Raising a lower bound with batches of operators: 8 electrons in 8 orbitals of the cation N=[C+]O

The cation CH₂NO⁺ (SMILES N=[C+]O). It lies in the xy plane. Bond lengths in Å: N–C 1.15; C–O 1.21; N–H4 1.00. We keep 8 electrons in 8 localized RHF/cc-pVDZ orbitals, and freeze the other 14. Filled in the mean field: 1 = σ(C–O), 2 = σ(N–H4), 3 = π(N–C), 4 = πz(N–C). Empty: 5 = π*(N–C), 6 = πz*(N–C), 7 = σ*(N–H4), 8 = σ*(C–O).

Let a_p and b_p remove an up and a down electron from orbital p, and E_pq = a_p†a_q + b_p†b_q. Then H = Σ h_pq E_pq + ½ Σ (pq|rs) (E_pq E_rs − δ_qr E_ps) is defined by these rounded integrals, with h_pq = h_qp and (pq|rs) = (qp|rs) = (rs|pq). Any others are set to zero. That can drop small repulsion integrals. With that and the rounding, this H is only a model of the active space. Energies are in millihartree.
h11 = −4349, h22 = −4347, h33 = −4053, h44 = −4070, h55 = −3572, h66 = −3530, h77 = −2946, h88 = −2842, h12 = 15, h13 = 23, h15 = −10, h17 = −10, h18 = −184, h23 = 6, h25 = 5, h27 = −555, h28 = −51, h35 = −228, h37 = 17, h38 = 7, h46 = −219, h57 = −2, h58 = 15, h78 = −41
(11|11) = 910, (11|22) = 227, (11|33) = 355, (11|44) = 345, (11|55) = 478, (11|66) = 493, (11|77) = 200, (11|88) = 792, (22|22) = 795, (22|33) = 492, (22|44) = 505, (22|55) = 425, (22|66) = 407, (22|77) = 680, (22|88) = 241, (33|33) = 566, (33|44) = 524, (33|55) = 518, (33|66) = 472, (33|77) = 415, (33|88) = 374, (44|44) = 578, (44|55) = 482, (44|66) = 505, (44|77) = 426, (44|88) = 365, (55|55) = 548, (55|66) = 502, (55|77) = 359, (55|88) = 490, (66|66) = 542, (66|77) = 344, (66|88) = 504, (77|77) = 686, (77|88) = 211, (88|88) = 751
(15|15) = 24, (16|16) = 24, (18|18) = 181, (23|23) = 36, (24|24) = 38, (25|25) = 34, (26|26) = 30, (27|27) = 156, (34|34) = 24, (35|35) = 141, (36|36) = 13, (37|37) = 15, (38|38) = 13, (45|45) = 14, (46|46) = 132, (47|47) = 16, (56|56) = 21, (57|57) = 15, (58|58) = 43, (67|67) = 13, (68|68) = 45
(11|18) = −94, (11|27) = 33, (11|28) = −13, (11|35) = −117, (11|46) = −113, (11|78) = −17, (22|18) = 30, (22|27) = 80, (22|28) = 27, (22|35) = 154, (22|46) = 150, (22|78) = 18, (33|18) = 60, (33|27) = 110, (33|35) = 59, (33|46) = 49, (44|18) = 58, (44|27) = 114, (44|35) = 60, (44|46) = 69, (55|18) = 60, (55|27) = 94, (55|35) = −18, (55|46) = −12, (66|18) = 53, (66|27) = 88, (66|35) = −23, (66|46) = −28, (77|18) = 24, (77|27) = −12, (77|28) = 20, (77|35) = 125, (77|46) = 122, (77|78) = 14, (88|18) = −67, (88|27) = 38, (88|35) = −115, (88|46) = −111, (88|78) = −14
(13|15) = −13, (13|58) = −18, (14|16) = −12, (14|68) = −16, (15|38) = −15, (15|58) = 25, (16|48) = −14, (16|68) = 24, (18|35) = −25, (18|46) = −23, (23|25) = 32, (23|37) = 19, (23|57) = 19, (24|26) = 31, (24|47) = 21, (24|67) = 19, (25|37) = 18, (25|57) = 20, (26|47) = 18, (26|67) = 18, (27|35) = 48, (27|46) = 47, (34|56) = 17, (35|46) = 110, (36|45) = 13, (37|57) = 14, (38|58) = −21, (47|67) = 14, (48|68) = −20

E₀ is the lowest energy of this finite-basis H for 8 electrons with total spin 0. ⟨H⟩ is linear in the moments γ_pq = ⟨E_pq⟩ and Γ(pq|rs) = ⟨E_pq E_rs⟩ − δ_qr γ_ps, the spin-free one- and two-electron reduced density matrices (RDMs). As H is real, we can take the state to be real, with γ_pq = γ_qp and Γ(pq|rs) = Γ(rs|pq) = Γ(qp|sr). Minimizing ⟨H⟩ over all values of the moments that meet a chosen set of necessary conditions is a semidefinite program, and gives a lower bound (the variational 2-RDM method, or bootstrap).

Our operators are the excitations E_pq, the triplet excitations M_pq = √6 b_p†a_q, the singlet pairs S_pq = b_q a_p + b_p a_q, the triplet pairs T_pq = √6 a_q a_p, the hole pairs S† and T†, and c_p = √2 a_p and c†. The square roots only clear fractions. Averaging a state over all directions of its spin leaves γ and Γ unchanged, so we always do so, for trial states too. Then γ and Γ determine the averages of our operators' products.

The N-representability conditions that we impose are:
- Sum rules, two for the number of electrons and one for the total spin: Σ γ_pp = 8, Σ_r Γ(pq|rr) = 7γ_pq and Σ_r Γ(pr|rq) = −2γ_pq.
- Box bounds: 0 ≤ γ_pp ≤ 2, 0 ≤ Γ(pp|qq) ≤ 4, and any other γ is within ±1 and Γ within ±2.
- ⟨A†A⟩ ≥ 0 for each single operator A above.
- The square O†O has ⟨O†O⟩ ≥ 0 for every real combination O of the operators in a chosen basis, so that their moment matrix ⟨A†B⟩ is positive semidefinite. It has a block for each type of operator, and the constant 1 counts as type E. Complete blocks give the P (S, T), Q (S†, T†) and G (E, M) conditions.

This H is small enough to diagonalize, so we do that first. To make a trial state, we take the main kets of the exact lowest state, and optimize and round their amplitudes. This trial state, which we don't normalize, gives an upper bound. In its kets, pq creates the singlet pair a_p†b_q† + a_q†b_p†, and pp creates a_p†b_p†.
ψ = 200|11 22 33 44⟩ − 23|11 22 44 55⟩ − 21|11 22 33 66⟩ − 15|11 33 44 77⟩ − 12|22 33 44 88⟩ − 11|11 22 35 46⟩ + 6|11 28 33 44⟩ − 5|11 22 33 46⟩ + 4|11 22 34 56⟩ − 4|11 22 35 44⟩ − 4|11 22 37 44⟩ + 4|11 22 55 66⟩ + 3|11 23 44 57⟩ + 3|11 24 33 67⟩ − 3|11 33 44 55⟩ − 2|11 22 35 66⟩ − 2|11 22 46 55⟩ − 2|11 33 44 66⟩ + 2|11 33 66 77⟩ + 2|11 44 55 77⟩ − 2|13 22 44 58⟩ − 2|14 22 33 68⟩ − 2|18 22 33 44⟩ − |11 27 33 46⟩ − |11 27 35 44⟩ + |11 27 46 55⟩ + |11 35 46 77⟩ + |22 35 46 88⟩ + |22 44 55 88⟩
Its energy is U ≈ −21286.752, and its correlation energy, counted from its first ket, is 94. The orbitals hold 1.99, 1.98, 1.95, 1.96, 0.05, 0.04, 0.01 and 0.01 electrons, each rounded separately. By the gap we mean U minus the lower bound, and by a gain or loss a rise or fall of the lower bound. We also solve with complete blocks beforehand, and use that bound and E₀ to judge our progress and decide when to stop.

We start from 128 operators, and add 11 by a quick search that, after each solve, takes the candidate with the highest estimated gain per operator. That gives this basis:
Complete blocks: S, S†, T, T†
Block E: E11, E18, E22, E35, E44, E46, E53, E64, E72, E77, E88
The bound is then −21343.0.

For a large molecule, one solve for each operator is too slow, so here we add batches of up to 7. A candidate is an operator or small group that would give its block a negative eigenvalue at the minimizer, and its square is that of the lowest eigenvector. In each round we shortlist up to 80 candidates, by cheap estimates that use ψ. Choices are made before rounding, and ties or very near ties are broken arbitrarily. Gains, losses and computed bounds follow from the rounded gaps, so a very small gain or loss shows as zero. Moments, matrix entries, weights and other diagnostics are each rounded from unrounded values, so they can disagree in the last digits, or show as zero when small. Numbers are computed in floating point unless they are called proved. Proved bounds are rounded outwards, and the windows between them come from the printed numbers, as do percentages. By the minimizer we mean the optimal moments, taken near their analytic centre if they aren't unique.

If a square averages to −v at the minimizer, forcing it up to zero should raise the bound by about kv²/2, where k is its stiffness. A new operator often gains more than that, since it allows other squares too. One extra solve gives the stiffness of every square: 1/k = gᵀ(∇²Φ)⁻¹g, where g is the gradient of that average with respect to the independent moments, and Φ = −μ Σ log det is the interior-point solver's barrier, summed over the blocks and scalar inequalities, at the central path's point with μ = gap/200.

Candidates can overlap, if they push the minimizer the same way. With C_ij = g_iᵀ(∇²Φ)⁻¹g_j, the overlap of two is C_ij/√(C_ii C_jj), and a batch's joint estimate is the maximum of w·v − wᵀCw/2 over weights w ≥ 0. We fill batches in several ways: by violation per operator, by estimate per operator, by whatever adds most to the joint estimate per operator, and by estimate within each of the two most promising blocks, if that gives a full batch that is new. To offset the factors √6, we divide the violations in blocks M, T and T† by 3 before comparing them. We then solve again for each batch and keep the best. The gains of single candidates and pairs are shown only for comparison, and the pairs are mostly those with the lowest and highest overlaps.

The dual solution is a certificate: it writes ⟨H⟩ as the bound plus nonnegative terms, such as weighted squares. A term's slack is its value in ψ, so the slacks add up to the gap and show where the bound, or ψ, falls short. In a tight certificate, an operator's square can therefore have a large weight only if the operator nearly annihilates ψ. A certificate's split into squares isn't unique, so squares that we quote in different places can come from different splits.

Round 1. The gap is 56.2.
Terms with most slack, taking at most one from each block: the square of E46 + 0.97 E35 − 0.71 E11 − 0.5 E88 + … with weight 165 has 10; the square of S11† − 0.28 S18† + 0.17 S22† + 0.12 S88† + … with weight 284 has 4.4; the square of S58 − 0.86 S77 − 0.62 S88 − 0.51 S55 + … with weight 33 has 2.1.
The off-diagonal moments that lower the minimizer's energy most, relative to ψ, are Γ(18|18) = −0.22 (−0.12 in ψ; coefficient 181 in ⟨H⟩, counting every term with this moment), Γ(27|27) = −0.25 (−0.15 in ψ; coefficient 156 in ⟨H⟩) and Γ(22|35) = −0.09 (−0.05 in ψ; coefficient 308 in ⟨H⟩).
The candidates in any of the batches:
add | lowest eigenvector of the enlarged matrix | eigenvalue −v | eigenvector's square in ψ | k | kv²/2 | gain
E27 | 0.7 E27 + 0.5 E46 + 0.3 E35 + 0.2 E53 + … | −0.15 | 0.028 | 600 | 6.8 | 12.2
E28 | 0.8 E28 − 0.4 E35 − 0.3 E46 − 0.2 E44 + … | −0.026 | 0.014 | 220 | 0.1 | 0.2
E33 | 0.6 E46 − 0.4 E11 + 0.4 E33 + 0.3 E18 + … | −0.029 | 0.027 | 1300 | 0.5 | 3.9
E36, E45 | 0.7 E36 + 0.7 E45 | −0.029 | 0.0036 | 1200 | 0.5 | 0.9
E37 | 0.6 E37 + 0.6 E46 + 0.3 E35 + 0.2 E44 + … | −0.029 | 0.024 | 280 | 0.1 | 0.1
E45, E65 | 0.8 E45 + 0.6 E65 | −0.042 | 0.013 | 990 | 0.9 | 2.5
E55 | 0.8 E46 − 0.5 E55 + 0.3 E35 + 0.2 E77 + … | −0.046 | 0.024 | 1400 | 1.5 | 5.4
E66 | 0.7 E35 − 0.5 E66 + 0.3 E77 + 0.2 E46 + … | −0.032 | 0.021 | 1700 | 0.9 | 3.8
E81 | 0.9 E18 − 0.3 E35 − 0.3 E46 + 0.1 E81 + … | −0.032 | 0.022 | 2100 | 1.1 | 2.6
Some pairs of them:
one | other | overlap | gain from both
E27 | E33 | 0.09 | 15.7
E28 | E55 | −0.01 | 5.7
E33 | E55 | 0.28 | 7.2
E36, E45 | E55 | −0.18 | 6.2
The batches:
filled by | candidates | sum of estimates | joint estimate | gain
most violated | E27; E55; E66; E81; E33; E37; E28 | 11.0 | 11 | 25.2
highest estimates | E27; E55; E81; E66; E33; E45, E65 | 11.7 | 11 | 25.0
best joint estimate | E27; E55; E66; E81; E36, E45; E33 | 11.3 | 11 | 25.2
We keep E27, E33, E36, E45, E55, E66 and E81. The new certificate has E33 in the square of E18 − 0.64 E11 − 0.48 E88 + 0.22 E33 + …, with weight 214.

Round 2. The gap is 31.0.
Terms with most slack: the square of E35 + 0.98 E46 − 0.73 E11 − 0.61 E88 + … with weight 163 has 2.7; the square of S11† + 0.78 S22† − 0.35 S25† + 0.17 S44† + … with weight 93 has 2.1; the square of S58 − 0.21 S38 − 0.2 S55 + 0.19 S15 + … with weight 108 has 2.0.
Off the diagonal, the energy is lowered most by Γ(18|18) = −0.17 (−0.12 in ψ; coefficient 181 in ⟨H⟩), Γ(27|27) = −0.20 (−0.15 in ψ; coefficient 156 in ⟨H⟩) and Γ(46|46) = −0.25 (−0.20 in ψ; coefficient 132 in ⟨H⟩).
The candidates in any of the batches:
add | eigenvector | −v | in ψ | k | kv²/2 | gain
E15 | 0.7 E15 − 0.6 E27 − 0.4 E46 − 0.2 E35 + … | −0.019 | 0.0094 | 210 | <0.1 | 0.0
E17 | 0.8 E17 − 0.4 E35 − 0.4 E46 − 0.2 E64 + … | −0.072 | 0.024 | 76 | 0.2 | 0.0
E25 | 0.7 E25 − 0.6 E46 − 0.2 E35 − 0.2 E44 + … | −0.013 | 0.0036 | 210 | <0.1 | 0.0
E26, E74 | E26 + 0.2 E36 + 0.08 E74 + … | −0.014 | 0.010 | 1200 | 0.1 | 0.3
E28 | 0.8 E28 − 0.6 E46 + 0.09 E35 + 0.09 E77 + … | −0.032 | 0.0029 | 240 | 0.1 | 0.2
E38 | 0.8 E38 + 0.5 E46 + 0.3 E27 + 0.1 E35 + … | −0.024 | 0.0079 | 230 | 0.1 | 0.0
E48 | 0.8 E45 − 0.7 E48 + … | −0.011 | 0.0022 | 340 | <0.1 | 0.0
E71 | 0.8 E46 + 0.4 E35 + 0.2 E53 − 0.1 E71 + … | −0.029 | 0.033 | 200 | 0.1 | 0.0
M22, M44, M55, M88 | 0.6 M22 + 0.5 M44 − 0.4 M88 − 0.4 M55 | −0.049 | 0.026 | 620 | 0.7 | 1.3
M27, M64, M72 | M27 − 0.1 M72 − 0.07 M64 | −0.023 | 0.021 | 2000 | 0.5 | 0.7
Some pairs of them:
one | other | overlap | gain from both
E15 | E17 | −0.03 | 0.0
E17 | E71 | 0.92 | 0.1
E25 | E26, E74 | 0.45 | 0.3
E48 | E71 | 0.01 | 0.0
The batches:
filled by | candidates | sum of estimates | joint estimate | gain
most violated | E17; E28; E71; E38; E15; E25; E48 | 0.5 | 0.4 | 0.4
highest estimates | E17; M22, M44, M55, M88; E28; E71 | 1.1 | 1.0 | 1.5
best joint estimate | E17; M22, M44, M55, M88; E28; E38 | 1.1 | 1.1 | 1.5
block M only | M22, M44, M55, M88; M27, M64, M72 | 1.2 | 1.0 | 1.6
block E only | E17; E28; E71; E38; E26, E74; E15 | 0.6 | 0.5 | 0.7
We keep M22, M27, M44, M55, M64, M72 and M88. To see why M27 and M72 go together, note that M27|11 33 44 77⟩ = −M72|11 22 33 44⟩. These kets have amplitudes −15 and 200 in ψ, so they cancel in M27 − 0.075 M72. Its square averages to 0.0029 in ψ, against 0.036 for M27 alone. The new certificate has M72 in the square of M27 + 0.13 M22 + 0.11 M88 − 0.1 M72 + …, with weight 42, and its cross terms with M72 supply 24 of the coefficient 156 of Γ(27|27) in ⟨H⟩.

Round 3. The gap is 29.40.
Slack in each block or other part of the certificate, leaving out any that rounds to zero: single operators 1.5, E 4.5, M 1.4, S 8.7, S† 9.2, T 2.6, T† 1.5.
The candidates in any of the batches:
add | eigenvector | −v | in ψ | k | kv²/2 | gain
E15 | 0.6 E15 − 0.4 E46 − 0.4 E35 − 0.3 E27 + … | −0.016 | 0.0087 | 200 | 0.03 | 0.03
E17 | 0.7 E17 − 0.5 E35 − 0.4 E46 − 0.2 E64 + … | −0.061 | 0.020 | 81 | 0.15 | 0.05
E25 | 0.7 E25 + 0.5 E18 − 0.3 E46 − 0.2 E35 + … | −0.014 | 0.0095 | 240 | 0.02 | 0.05
E28 | 0.7 E28 − 0.5 E46 − 0.3 E35 − 0.2 E33 + … | −0.024 | 0.0067 | 240 | 0.07 | 0.11
E38 | 0.7 E38 + 0.5 E27 + 0.3 E46 − 0.2 E77 + … | −0.018 | 0.0064 | 270 | 0.04 | 0.02
E54 | 0.9 E36 − 0.4 E45 − 0.06 E54 | −0.0064 | 0.0027 | 3000 | 0.06 | 0.28
E63 | 0.9 E45 − 0.4 E36 − 0.06 E63 | −0.0066 | 0.0029 | 2600 | 0.06 | 0.26
E71 | 0.8 E46 + 0.5 E35 + 0.2 E53 − 0.1 E71 + … | −0.021 | 0.026 | 270 | 0.06 | 0.02
E82 | 0.5 E77 − 0.4 E46 − 0.4 E35 + 0.06 E82 + … | −0.0062 | 0.0061 | 3500 | 0.07 | 0.22
M11 | 0.7 M11 − 0.5 M22 + 0.3 M27 + 0.3 M88 + … | −0.013 | 0.0088 | 2200 | 0.19 | 0.60
M33 | 0.7 M22 + 0.6 M33 + 0.3 M55 − 0.1 M88 + … | −0.025 | 0.015 | 1100 | 0.34 | 1.14
M46 | 0.8 M46 + 0.5 M27 − 0.1 M64 − 0.09 M72 + … | −0.047 | 0.021 | 310 | 0.34 | 0.81
M53 | M27 − 0.09 M72 − 0.08 M55 − 0.08 M53 + … | −0.035 | 0.032 | 2400 | 1.5 | 2.46
M66 | 0.7 M66 + 0.6 M44 + 0.3 M88 − 0.2 M22 + … | −0.038 | 0.011 | 560 | 0.40 | 1.25
M77 | 0.8 M77 + 0.4 M55 − 0.4 M44 − 0.3 M88 + … | −0.019 | 0.019 | 650 | 0.12 | 0.34
M82 | 0.7 M22 − 0.7 M88 − 0.3 M55 + 0.06 M82 + … | −0.019 | 0.012 | 2700 | 0.49 | 0.75
Some pairs of them:
one | other | overlap | gain from both
E17 | E71 | 0.93 | 0.08
E38 | E54 | −0.01 | 0.30
E54 | E63 | 0.78 | 0.43
M77 | M82 | −0.06 | 1.44
The batches:
filled by | candidates | sum of estimates | joint estimate | gain
most violated | E17; E28; E71; E38; E15; M46; E25 | 0.71 | 0.63 | 0.96
highest estimates | M53; M82; M66; M33; M46; M11; E17 | 3.41 | 2.3 | 5.13
best joint estimate | M53; M82; M66; E17; M11; E82; E38 | 2.84 | 2.4 | 4.89
block M only | M53; M82; M66; M33; M46; M11; M77 | 3.38 | 2.2 | 5.10
block E only | E17; E82; E28; E71; E54; E63; E38 | 0.51 | 0.33 | 0.87
We keep E17, M11, M33, M46, M53, M66 and M82. Since E17 puts an electron into the nearly full σ(C–O), it nearly annihilates ψ, and its square averages to about 0 there.

Round 4. The gap is 24.27.
The candidates in any of the batches:
add | eigenvector | −v | in ψ | k | kv²/2 | gain
E23 | 0.8 E18 − 0.5 E23 + 0.2 E27 + 0.1 E88 + … | −0.0085 | 0.0052 | 490 | 0.02 | 0.02
E25 | 0.7 E25 + 0.6 E18 − 0.2 E46 + 0.09 E81 + … | −0.015 | 0.0053 | 310 | 0.03 | 0.01
E28 | 0.8 E28 − 0.4 E46 − 0.3 E35 + 0.2 E66 + … | −0.026 | 0.011 | 230 | 0.08 | 0.17
E37 | 0.7 E37 − 0.5 E18 + 0.4 E46 − 0.3 E44 + … | −0.013 | 0.0038 | 400 | 0.03 | 0.02
E38 | 0.8 E38 + 0.5 E27 + 0.2 E46 − 0.1 E77 + … | −0.010 | 0.0074 | 270 | 0.01 | 0.01
E82 | 0.7 E35 − 0.4 E22 − 0.4 E77 − 0.06 E82 + … | −0.0046 | 0.0063 | 3000 | 0.03 | 0.26
E83 | 0.9 E27 + 0.3 E17 − 0.2 E46 + 0.07 E83 + … | −0.0085 | 0.010 | 760 | 0.03 | 0.04
E87 | 0.7 E46 + 0.5 E87 + 0.3 E35 − 0.1 E11 + … | −0.010 | 0.0068 | 1300 | 0.07 | 0.15
M17 | 0.7 M46 − 0.5 M17 + 0.4 M27 − 0.1 M44 + … | −0.0093 | 0.012 | 320 | 0.01 | 0.06
M18, M81 | 0.7 M18 − 0.6 M46 + 0.2 M22 − 0.2 M66 + … | −0.072 | 0.023 | 330 | 0.86 | 2.96
M28 | 0.7 M28 − 0.4 M22 + 0.3 M66 − 0.3 M44 + … | −0.022 | 0.016 | 260 | 0.06 | 0.12
M35 | 0.8 M35 − 0.4 M27 + 0.4 M46 + 0.3 M11 + … | −0.011 | 0.0068 | 500 | 0.03 | 0.22
M83 | 0.8 M27 + 0.4 M88 − 0.3 M46 + 0.024 M83 + … | −0.0033 | 0.010 | 4200 | 0.02 | 0.06
M87 | 0.9 M46 + 0.3 M87 + 0.2 M66 − 0.1 M88 + … | −0.0063 | 0.011 | 1400 | 0.03 | 0.08
Some pairs of them:
one | other | overlap | gain from both
E25 | E82 | 0.01 | 0.26
E28 | E82 | 0.68 | 0.46
E38 | M87 | −0.06 | 0.08
E87 | M28 | 0.57 | 0.17
The batches:
filled by | candidates | sum of estimates | joint estimate | gain
most violated | E28; E25; E37; M18, M81; E87; E38 | 1.08 | 1.1 | 3.18
highest estimates | M18, M81; E28; E87; M28; E25; M35 | 1.13 | 1.0 | 3.54
best joint estimate | M18, M81; E28; E25; E37; M28; E83 | 1.09 | 1.1 | 3.24
block M only | M18, M81; M28; M35; M87; M83; M17 | 1.01 | 0.95 | 3.50
block E only | E28; E87; E25; E37; E82; E83; E23 | 0.29 | 0.19 | 0.59
We keep E25, E28, E87, M18, M28, M35 and M81. Since E87 takes an electron from the nearly empty σ*(N–H4), it nearly annihilates ψ, and its square averages to only 0.014 there.

Round 5. The gap is 20.73.
Off the diagonal, the energy is lowered most by Γ(35|46) = −0.29 (−0.25 in ψ; coefficient 220 in ⟨H⟩), Γ(27|44) = −0.011 (0.003 in ψ; coefficient 228 in ⟨H⟩) and Γ(27|35) = −0.082 (−0.050 in ψ; coefficient 96 in ⟨H⟩).
The candidates in any of the batches:
add | eigenvector | −v | in ψ | k | kv²/2 | gain
E15 | 0.7 E15 − 0.4 E35 − 0.4 E46 − 0.2 E22 + … | −0.018 | 0.0055 | 200 | 0.03 | 0.01
E23, E32, E57, E75 | 0.6 E57 + 0.4 E32 − 0.4 E23 − 0.4 E75 + … | −0.031 | 0.0090 | 800 | 0.38 | 1.43
E31 | 0.6 E28 + 0.6 E46 + 0.4 E31 − 0.3 E27 + … | −0.012 | 0.011 | 260 | 0.02 | 0.01
E32, E57 | 0.7 E57 + 0.5 E32 + 0.3 E17 − 0.2 E88 + … | −0.022 | 0.0080 | 540 | 0.13 | 0.93
E34, E56 | 0.7 E56 + 0.7 E34 − 0.09 E36 − 0.05 E45 | −0.0086 | 0.0011 | 9100 | 0.34 | 0.92
E37 | 0.6 E37 + 0.5 E46 + 0.4 E35 − 0.3 E66 + … | −0.0078 | 0.0045 | 380 | 0.01 | 0.01
E38 | 0.7 E38 + 0.4 E46 − 0.2 E25 + 0.2 E22 + … | −0.010 | 0.0016 | 390 | 0.02 | 0.01
E43, E65 | 0.7 E65 + 0.7 E43 + … | −0.0088 | 0.00086 | 9900 | 0.38 | 1.01
E78 | 0.6 E78 − 0.6 E35 − 0.5 E46 − 0.2 E25 + … | −0.0080 | 0.0068 | 1200 | 0.04 | 0.03
E82 | 0.5 E22 − 0.5 E11 − 0.5 E88 + 0.04 E82 + … | −0.0036 | 0.0022 | 27000 | 0.17 | 0.56
M32 | 0.9 M18 − 0.3 M46 − 0.3 M32 − 0.1 M66 + … | −0.012 | 0.015 | 350 | 0.03 | 0.01
M36, M45, M54, M63 | 0.7 M36 + 0.7 M45 − 0.1 M54 − 0.09 M63 | −0.042 | 0.021 | 200 | 0.18 | 0.34
M38 | 0.6 M38 + 0.6 M46 + 0.4 M27 + 0.2 M35 + … | −0.018 | 0.012 | 220 | 0.04 | 0.02
M78 | 0.6 M46 − 0.6 M78 + 0.4 M35 − 0.2 M44 + … | −0.0093 | 0.016 | 620 | 0.03 | 0.02
Some pairs of them:
one | other | overlap | gain from both
E31 | M32 | 0.59 | 0.02
E34, E56 | E43, E65 | 0.79 | 1.70
E38 | M32 | 0.02 | 0.02
E43, E65 | M78 | −0.10 | 1.03
The batches:
filled by | candidates | sum of estimates | joint estimate | gain
most violated | E15; E31; E32, E57; E38; E78; E37 | 0.25 | 0.19 | 1.24
highest estimates | E43, E65; E82; E34, E56; E32, E57 | 1.02 | 0.66 | 2.78
best joint estimate | E43, E65; E82; E23, E32, E57, E75 | 0.93 | 0.88 | 2.82
block M only | M36, M45, M54, M63; M38; M78; M32 | 0.28 | 0.27 | 0.37
We keep E23, E32, E43, E57, E65, E75 and E82.

Round 6. The gap is 17.91.
Terms with most slack: the square of E46 + 0.98 E35 − 0.56 E11 − 0.5 E88 + … with weight 174 has 2.7; the square of S11† + 0.86 S22† + 0.37 S27† + 0.34 S18† + … with weight 78 has 1.9.
The candidates in any of the batches:
add | eigenvector | −v | in ψ | k | kv²/2 | gain
E15 | 0.6 E15 − 0.4 E27 − 0.3 E35 + 0.3 E25 + … | −0.0095 | 0.0028 | 420 | 0.02 | 0.01
E24, E42, E67, E76 | 0.6 E67 − 0.5 E24 + 0.4 E42 − 0.4 E76 + … | −0.022 | 0.0090 | 2600 | 0.63 | 1.10
E34, E56 | 0.5 E56 − 0.5 E65 + 0.5 E34 − 0.5 E43 + … | −0.016 | 0.0009 | 1300 | 0.17 | 0.43
E37 | 0.8 E37 + 0.3 E25 + 0.3 E17 + 0.2 E33 + … | −0.010 | 0.0018 | 1400 | 0.07 | 0.38
E38 | 0.6 E38 − 0.4 E66 + 0.3 E77 − 0.3 E25 + … | −0.010 | 0.0026 | 730 | 0.04 | 0.04
E48 | 0.6 E48 + 0.5 E65 + 0.4 E43 + 0.4 E45 + … | −0.0081 | 0.0015 | 740 | 0.02 | 0.00
E85 | 0.6 E46 + 0.4 E27 − 0.3 E85 + 0.3 E25 + … | −0.0071 | 0.0094 | 1100 | 0.03 | 0.02
M36, M45, M54, M63 | 0.8 M36 + 0.6 M45 − 0.09 M54 − 0.08 M63 | −0.037 | 0.017 | 210 | 0.14 | 0.26
M38 | 0.5 M35 + 0.5 M38 + 0.4 M46 + 0.3 M22 + … | −0.0076 | 0.0093 | 480 | 0.01 | 0.03
M52 | 0.9 M22 + 0.4 M27 − 0.2 M66 − 0.016 M52 + … | −0.0013 | 0.011 | 12000 | 0.01 | 0.07
M78 | 0.5 M46 − 0.5 M78 − 0.4 M44 − 0.3 M66 + … | −0.0059 | 0.011 | 1000 | 0.02 | 0.06
Some pairs of them:
one | other | overlap | gain from both
E24, E42, E67, E76 | E34, E56 | −0.13 | 1.56
E24, E42, E67, E76 | M78 | 0.02 | 1.14
E34, E56 | M36, M45, M54, M63 | 0.88 | 0.50
E48 | E85 | 0.51 | 0.03
The batches:
filled by | candidates | sum of estimates | joint estimate | gain
most violated | E37; E38; E15; E48; E34, E56; E85 | 0.35 | 0.28 | 0.83
highest estimates | E24, E42, E67, E76; E34, E56; E37 | 0.87 | 1.0 | 1.90
best joint estimate | E24, E42, E67, E76; E34, E56; E37 | 0.87 | 1.0 | 1.90
block M only | M36, M45, M54, M63; M78; M38; M52 | 0.18 | 0.18 | 0.42
We keep E24, E34, E37, E42, E56, E67 and E76. The new certificate has E34 in the square of E65 + 0.88 E43 + 0.84 E36 − 0.62 E34 − 0.59 E56 + …, with weight 17, and its cross terms with E34 supply 12 of the coefficient 34 of Γ(34|65) in ⟨H⟩.

Round 7. The gap is 16.01.
The candidates in any of the batches:
add | eigenvector | −v | in ψ | k | kv²/2 | gain
E12 | 0.6 E12 + 0.4 E46 + 0.3 E57 + 0.3 E35 + … | −0.0059 | 0.0071 | 1600 | 0.03 | 0.01
E13, E85 | 0.7 E13 + 0.4 E27 − 0.3 E85 − 0.3 E77 + … | −0.013 | 0.0072 | 890 | 0.08 | 0.11
E15 | 0.7 E15 − 0.4 E35 − 0.4 E23 − 0.2 E75 + … | −0.010 | 0.0051 | 450 | 0.02 | 0.01
E21 | 0.6 E35 + 0.5 E21 + 0.4 E46 + 0.2 E44 + … | −0.0059 | 0.0079 | 770 | 0.01 | 0.00
E26, E47, E62, E74 | 0.7 E47 + 0.7 E26 + 0.2 E67 + 0.2 E65 + … | −0.011 | 0.0030 | 3300 | 0.20 | 0.86
E38 | 0.6 E38 + 0.4 E46 − 0.3 E23 − 0.3 E75 + … | −0.0070 | 0.0057 | 700 | 0.02 | 0.02
E52 | 0.7 E25 + 0.6 E37 − 0.3 E17 + 0.04 E52 + … | −0.0035 | 0.0044 | 6400 | 0.04 | 0.24
E58 | 0.6 E27 − 0.5 E58 + 0.3 E57 + 0.3 E32 + … | −0.0062 | 0.0054 | 1300 | 0.02 | 0.01
E63 | 0.8 E45 − 0.3 E67 + 0.3 E36 − 0.05 E63 + … | −0.0045 | 0.0031 | 9000 | 0.09 | 0.25
E73 | 0.5 E25 + 0.4 E77 − 0.4 E55 + 0.04 E73 + … | −0.0028 | 0.0027 | 11000 | 0.04 | 0.27
E84 | 0.7 E24 + 0.4 E76 − 0.4 E67 + 0.04 E84 + … | −0.0019 | 0.0080 | 27000 | 0.05 | 0.12
M17 | 0.5 M35 + 0.5 M17 − 0.4 M22 − 0.3 M27 + … | −0.0085 | 0.0066 | 270 | 0.01 | 0.02
M21 | 0.7 M46 + 0.6 M35 + 0.4 M21 + 0.2 M22 + … | −0.0059 | 0.013 | 640 | 0.01 | 0.02
M31 | 0.9 M27 + 0.3 M35 + 0.2 M11 − 0.2 M31 + … | −0.0047 | 0.0074 | 1600 | 0.02 | 0.01
M52 | 0.8 M22 + 0.5 M27 − 0.1 M55 − 0.014 M52 + … | −0.0012 | 0.0095 | 13000 | 0.01 | 0.06
M58 | 0.6 M22 + 0.4 M27 − 0.4 M58 + 0.4 M44 + … | −0.0041 | 0.011 | 930 | 0.01 | 0.01
M73 | 0.5 M18 + 0.4 M27 − 0.4 M22 + 0.015 M73 + … | −0.0010 | 0.0020 | 17000 | 0.01 | 0.06
M78 | 0.5 M78 + 0.5 M88 − 0.4 M22 − 0.4 M46 + … | −0.0055 | 0.010 | 1300 | 0.02 | 0.08
Some pairs of them:
one | other | overlap | gain from both
E12 | E21 | 0.48 | 0.03
E21 | M17 | −0.14 | 0.03
E21 | M21 | 0.44 | 0.02
E58 | M31 | 0.09 | 0.03
The batches:
filled by | candidates | sum of estimates | joint estimate | gain
most violated | E15; E38; E13, E85; E58; E12; E21 | 0.18 | 0.13 | 0.36
highest estimates | E63; E26, E47, E62, E74; E84; E73 | 0.38 | 0.40 | 1.54
best joint estimate | E63; E26, E47, E62, E74; E52; E84 | 0.38 | 0.40 | 1.65
block M only | M78; M31; M21; M17; M52; M73; M58 | 0.09 | 0.07 | 0.24
We keep E26, E47, E52, E62, E63, E74 and E84.

Round 8. The gap is 14.36.
Slack by part: E 6.3, M 1.9, S 1.7, S† 2.6, T 0.8, T† 1.1.
Off the diagonal, the energy is lowered most by Γ(35|46) = −0.29 (−0.25 in ψ; coefficient 220 in ⟨H⟩), Γ(27|27) = −0.170 (−0.148 in ψ; coefficient 156 in ⟨H⟩) and Γ(22|35) = −0.058 (−0.047 in ψ; coefficient 308 in ⟨H⟩).
The candidates in any of the batches:
add | eigenvector | −v | in ψ | k | kv²/2 | gain
E13 | 0.6 E13 − 0.4 E23 − 0.3 E77 − 0.3 E22 + … | −0.0056 | 0.0070 | 1300 | 0.02 | 0.03
E13, E85 | 0.6 E13 − 0.4 E85 + 0.4 E46 + 0.4 E27 + … | −0.013 | 0.0087 | 910 | 0.08 | 0.11
E15 | 0.7 E15 − 0.4 E35 − 0.3 E23 − 0.3 E46 + … | −0.010 | 0.0051 | 330 | 0.02 | 0.02
E31 | 0.6 E46 + 0.5 E28 + 0.3 E31 − 0.2 E57 + … | −0.0063 | 0.0088 | 780 | 0.02 | 0.02
E31, E58 | 0.7 E58 − 0.4 E31 − 0.3 E28 − 0.3 E46 + … | −0.014 | 0.0085 | 800 | 0.08 | 0.11
E38 | 0.7 E38 − 0.4 E23 + 0.3 E46 + 0.3 E57 + … | −0.011 | 0.0054 | 830 | 0.05 | 0.05
E48 | 0.7 E48 + 0.4 E65 − 0.4 E26 + 0.3 E43 + … | −0.011 | 0.0018 | 980 | 0.06 | 0.03
E54 | E36 + 0.1 E45 − 0.07 E47 − 0.05 E54 + … | −0.0036 | 0.0014 | 7200 | 0.05 | 0.12
E58 | 0.6 E58 − 0.6 E27 + 0.2 E77 + 0.2 E22 + … | −0.0069 | 0.0055 | 830 | 0.02 | 0.03
E73 | 0.5 E25 + 0.4 E77 − 0.4 E55 + 0.04 E73 + … | −0.0025 | 0.0021 | 18000 | 0.06 | 0.24
E83 | 0.6 E23 − 0.5 E57 + 0.3 E75 + 0.04 E83 + … | −0.0024 | 0.0073 | 23000 | 0.07 | 0.17
E85 | 0.5 E46 + 0.5 E27 + 0.4 E25 − 0.3 E85 + … | −0.0074 | 0.0083 | 1200 | 0.03 | 0.05
M15 | 0.6 M22 + 0.4 M15 − 0.4 M44 − 0.4 M66 + … | −0.0049 | 0.0068 | 510 | 0.01 | 0.01
M17 | 0.5 M46 + 0.5 M35 + 0.5 M17 − 0.3 M27 + … | −0.0066 | 0.0055 | 210 | <0.01 | 0.02
M31 | 0.9 M27 + 0.3 M35 + 0.3 M11 − 0.1 M31 + … | −0.0028 | 0.0056 | 2100 | 0.01 | 0.02
M32 | 0.9 M18 + 0.2 M22 − 0.2 M32 − 0.1 M11 + … | −0.0038 | 0.0075 | 1300 | 0.01 | 0.02
M38 | 0.5 M38 + 0.4 M35 + 0.4 M22 − 0.4 M44 + … | −0.0057 | 0.0065 | 550 | 0.01 | 0.04
M51 | 0.8 M11 − 0.4 M27 − 0.2 M46 + 0.017 M51 + … | −0.0015 | 0.0049 | 9800 | 0.01 | 0.08
M78 | 0.6 M88 − 0.5 M22 + 0.4 M78 + 0.3 M66 + … | −0.0029 | 0.0094 | 2800 | 0.01 | 0.05
Some pairs of them:
one | other | overlap | gain from both
E13, E85 | E31, E58 | 0.48 | 0.34
E15 | M32 | −0.01 | 0.03
E31 | M15 | −0.13 | 0.03
E31 | M32 | 0.49 | 0.03
The batches:
filled by | candidates | sum of estimates | joint estimate | gain
most violated | E48; E38; E15; E85; E58; E31; E13 | 0.22 | 0.16 | 0.66
highest estimates | E83; E48; E73; E38; E54; E13, E85 | 0.37 | 0.27 | 0.69
best joint estimate | E83; E54; E48; E73; E38; E31, E58 | 0.37 | 0.29 | 0.73
block M only | M78; M51; M32; M38; M31; M15; M17 | 0.06 | 0.05 | 0.21
We keep E31, E38, E48, E54, E58, E73 and E83.

With 56 operators added, the bound is −21300.38 and the gap is 13.63. We stop here, because little is left to gain in this way.

To judge what completing one block would gain, we can add up kv²/2 over the negative eigenvectors that it would have at the last minimizer:
block | lowest eigenvalue | Σ kv²/2 | gain
E | −0.013 | 0.49 | 1.26
M | −0.018 | 0.15 | 0.55
Completing every block, which gives all of P, Q and G, would leave a gap of 11.94. Adding the T1 and T2 conditions as well, ⟨O†O + OO†⟩ ≥ 0 for every cubic O, would leave 3.36.

The sum-of-squares certificate for the conditions that we chose, rounded to rational numbers and verified in exact arithmetic, proves E₀ ≥ −21300.39. These are some of its main squares:
weight | operator | slack
343 | E27 − 0.2 E77 + 0.18 E35 + 0.17 E46 + … | 0.5
238 | M18 + 0.12 M88 + 0.11 M11 − 0.06 M81 + … | 0.8
232 | E35 − 0.51 E11 + 0.47 E46 − 0.44 E88 + … | 1.6
202 | E18 − 0.61 E11 − 0.53 E88 + 0.23 E44 + … | 0.5
173 | E46 − 0.37 E11 − 0.36 E88 + 0.29 E22 + … | 0.7
90 | M27 − 0.21 M44 − 0.2 M55 − 0.19 M33 + … | 0.3
Note that M18|22 33 44 88⟩ = −M81|11 22 33 44⟩. These kets have amplitudes −12 and 200 in ψ, so they cancel in M18 − 0.06 M81. Its square averages to 0.0017 in ψ, against 0.022 for M18 alone.

With the trial state, we have proved −21300.39 ≤ E₀ ≤ −21286.75, a window of 13.64, or 15% of ψ's correlation energy. Our earlier diagonalization gave E₀ ≈ −21289.58, so the lower bound is off by 10.81 and the upper by 2.83.